Ground-state bootstrap of a tetrahedron of double wells

On the whole of ℝ⁴, with ħ = 1, H = ½(p_x² + p_y² + p_z² + p_w²) + V and
  V = −(x² + y² + z² + w²) + (x⁴ + y⁴ + z⁴ + w⁴) + 0.25[(x − w)² + (x − y)² + (x − z)² + (y − w)² + (y − z)² + (z − w)²].
Bound the ground energy E₀ on both sides.

Bounds, including derived ones, are rounded outwards (lower ones down, upper ones up). Widths and growth factors come from the printed numbers, and keep two significant digits.

Expanded, V = x⁴ + y⁴ + z⁴ + w⁴ − 0.25x² − 0.5xy − 0.5xz − 0.5xw − 0.25y² − 0.5yz − 0.5yw − 0.25z² − 0.5zw − 0.25w². The ground state is invariant under (x, y, z, w) → (−x, −y, −z, −w), (z, w) → (w, z), (y, z) → (z, y) and (x, y) → (y, x). The partial derivatives of V are
  V_x = 4x³ − 0.5x − 0.5y − 0.5z − 0.5w
  V_y = 4y³ − 0.5x − 0.5y − 0.5z − 0.5w
  V_z = 4z³ − 0.5x − 0.5y − 0.5z − 0.5w
  V_w = 4w³ − 0.5x − 0.5y − 0.5z − 0.5w
Stationarity, ⟨[H, O]⟩ = 0, gives
  O = xp_x: ⟨p_x²⟩ = 4⟨x⁴⟩ − 0.5⟨x²⟩ − 0.5⟨xy⟩ − 0.5⟨xz⟩ − 0.5⟨xw⟩
So E₀ = ⟨ε⟩, with ε = 3x⁴ + 3y⁴ + 3z⁴ + 3w⁴ − 0.5x² − xy − xz − xw − 0.5y² − yz − yw − 0.5z² − zw − 0.5w².

Every state has ⟨O†O⟩ ≥ 0, and the ground state also has ⟨O†[H, O]⟩ ≥ 0, as O cannot lower its energy. For O = ∂_x + W, with a polynomial W, these are ⟨P⟩ ≥ 0 and ⟨N⟩ ≥ 0, where
  P = xV_x + W² − W_x, N = ½V_xx − 2WV_x + 0.5|∇W|², and likewise in the other variables.

From below:
  O = ∂_x + 1.2x − 0.3y − 0.3z − 0.3w: P₁ = 4x⁴ + 0.94x² − 1.22xy − 1.22xz − 1.22xw + 0.09y² + 0.18yz + 0.18yw + 0.09z² + 0.18zw + 0.09w² − 1.2
  O = ∂_y − 0.3x + 1.2y − 0.3z − 0.3w: P₂ = 4y⁴ + 0.09x² − 1.22xy + 0.18xz + 0.18xw + 0.94y² − 1.22yz − 1.22yw + 0.09z² + 0.18zw + 0.09w² − 1.2
  O = ∂_z − 0.3x − 0.3y + 1.2z − 0.3w: P₃ = 4z⁴ + 0.09x² + 0.18xy − 1.22xz + 0.18xw + 0.09y² − 1.22yz + 0.18yw + 0.94z² − 1.22zw + 0.09w² − 1.2
  O = ∂_w − 0.3x − 0.3y − 0.3z + 1.2w: P₄ = 4w⁴ + 0.09x² + 0.18xy + 0.18xz − 1.22xw + 0.09y² + 0.18yz − 1.22yw + 0.09z² − 1.22zw + 0.94w² − 1.2
  ε − 0.5P₁ − 0.5P₂ − 0.5P₃ − 0.5P₄ = x⁴ + y⁴ + z⁴ + w⁴ − 1.105x² + 0.04xy + 0.04xz + 0.04xw − 1.105y² + 0.04yz + 0.04yw − 1.105z² + 0.04zw − 1.105w² + 2.4
This is 1.1 plus a sum of squares, whose exact Gram matrix has size 11.
Hence E₀ ≥ 1.1.

From above:
  O = ∂_x + 2.7x − 0.1y − 0.1z − 0.1w: N₅ = −21.6x⁴ + 0.8x³y + 0.8x³z + 0.8x³w + 8.7x² + 2.6xy + 2.6xz + 2.6xw − 0.1y² − 0.2yz − 0.2yw − 0.1z² − 0.2zw − 0.1w² + 3.41
  O = ∂_y − 0.1x + 2.7y − 0.1z − 0.1w: N₆ = 0.8xy³ − 21.6y⁴ + 0.8y³z + 0.8y³w − 0.1x² + 2.6xy − 0.2xz − 0.2xw + 8.7y² + 2.6yz + 2.6yw − 0.1z² − 0.2zw − 0.1w² + 3.41
  O = ∂_z − 0.1x − 0.1y + 2.7z − 0.1w: N₇ = 0.8xz³ + 0.8yz³ − 21.6z⁴ + 0.8z³w − 0.1x² − 0.2xy + 2.6xz − 0.2xw − 0.1y² + 2.6yz − 0.2yw + 8.7z² + 2.6zw − 0.1w² + 3.41
  O = ∂_w − 0.1x − 0.1y − 0.1z + 2.7w: N₈ = 0.8xw³ + 0.8yw³ + 0.8zw³ − 21.6w⁴ − 0.1x² − 0.2xy − 0.2xz + 2.6xw − 0.1y² − 0.2yz + 2.6yw − 0.1z² + 2.6zw + 8.7w² + 3.41
  −ε − 0.18N₅ − 0.18N₆ − 0.18N₇ − 0.18N₈ = 0.888x⁴ − 0.144x³y − 0.144x³z − 0.144x³w − 0.144xy³ − 0.144xz³ − 0.144xw³ + 0.888y⁴ − 0.144y³z − 0.144y³w − 0.144yz³ − 0.144yw³ + 0.888z⁴ − 0.144z³w − 0.144zw³ + 0.888w⁴ − 1.012x² + 0.136xy + 0.136xz + 0.136xw − 1.012y² + 0.136yz + 0.136yw − 1.012z² + 0.136zw − 1.012w² − 2.4552
This is −3.93 plus a sum of squares, whose exact Gram matrix has size 11.
Hence E₀ ≤ 3.93.

Give weight 1 to x, y, z and w and weight 2 to each momentum. Both conditions, for all O up to a total weight, and stationarity, for products of two such O, form a semidefinite program in the moments. Its least and greatest ⟨H⟩ bound E₀, and its duals are checked exactly. The width between the bounds is relative to the zero-point energy, E₀ − min V ≈ 3.32.

constraints | free moments | lower | upper | width | seconds
⟨V⟩ with position moments only | 7 | −1.0001 | none | — | 0.05
weight 2, without ⟨O†[H, O]⟩ ≥ 0 | 7 | 1.23 | none | — | 0.08
weight 2 (19 operators) | 7 | 1.23 | 3.65 | 0.73 | 0.1
weight 3 (55 operators) | 18 | 2.306 | 2.48 | 0.052 | 0.5
weight 4 (140 operators) | 40 | 2.320282 | 2.3244 | 0.0012 | 1
weight 5 (316 operators) | 83 | 2.32037063 | 2.3203807 | 3.0×10⁻⁶ | 8
weight 6 (660 operators) | 161 | 2.32037100 | 2.32037108 | 2.4×10⁻⁸ | 110

Trial states give E₀ ≤ 2.376 (Hartree product) and E₀ ≤ 2.32037115 (15 oscillator states a variable). The bootstrap's upper bound passes the first at weight 4.

With constraints left out at weight 4, each bound's distance from the opposite end of the best interval, [2.32037100, 2.32037108], grows by the factor in brackets:

restriction | lower | upper
momenta appear in no product | 2.293 (×310) | 3.57 (×310)
no product of two momenta | 2.31963 (×8.3) | 2.3248 (×1.1)
no O above weight 2 mixes variables | 2.31944 (×10) | 2.334 (×3.4)
⟨O†[H, O]⟩ ≥ 0 only to weight 3, stationarity kept | 2.306 (×160) | 2.48 (×40)
⟨O†O⟩ only to weight 3 | 2.308 (×140) | 2.386 (×16)

The same constraints bound other means. The further columns are uncertified.

mean of | certified at weight 4 | a loose optimum at weight 2, without ⟨O†[H, O]⟩ ≥ 0 | Hartree product state
x² | [0.3175, 0.3193] | 0.5458 | 0.31
xy | [0.0416, 0.0432] | 0.21 | 0 within 10⁻⁴
x⁴ | [0.2672, 0.2684] | 0.2979 | 0.25
p_x² | [0.8476, 0.8493] | 0.61 | 0.84

The loose optimum has ⟨x⁴⟩/⟨x²⟩² = 1.00, as if |x| took a single value, while the true ratio is in [2.620, 2.663]. The covariance of x and y is in [0.0416, 0.0432], so they are correlated. O = x + y + z + w − 0.09x³ − 0.02x²y − 0.02x²z − 0.02x²w − 0.02xy² − 0.02xyz − 0.02xyw − 0.02xz² − 0.02xzw − 0.02xw² − 0.09y³ − 0.02y²z − 0.02y²w − 0.02yz² − 0.02yzw − 0.02yw² − 0.09z³ − 0.02z²w − 0.02zw² − 0.09w³ has zero mean, ⟨O[H, O]⟩ ≤ 1.6061 and ⟨O²⟩ ≥ 1.4377, so E₁ − E₀ ≤ 1.118 (diagonalization gives 1.103).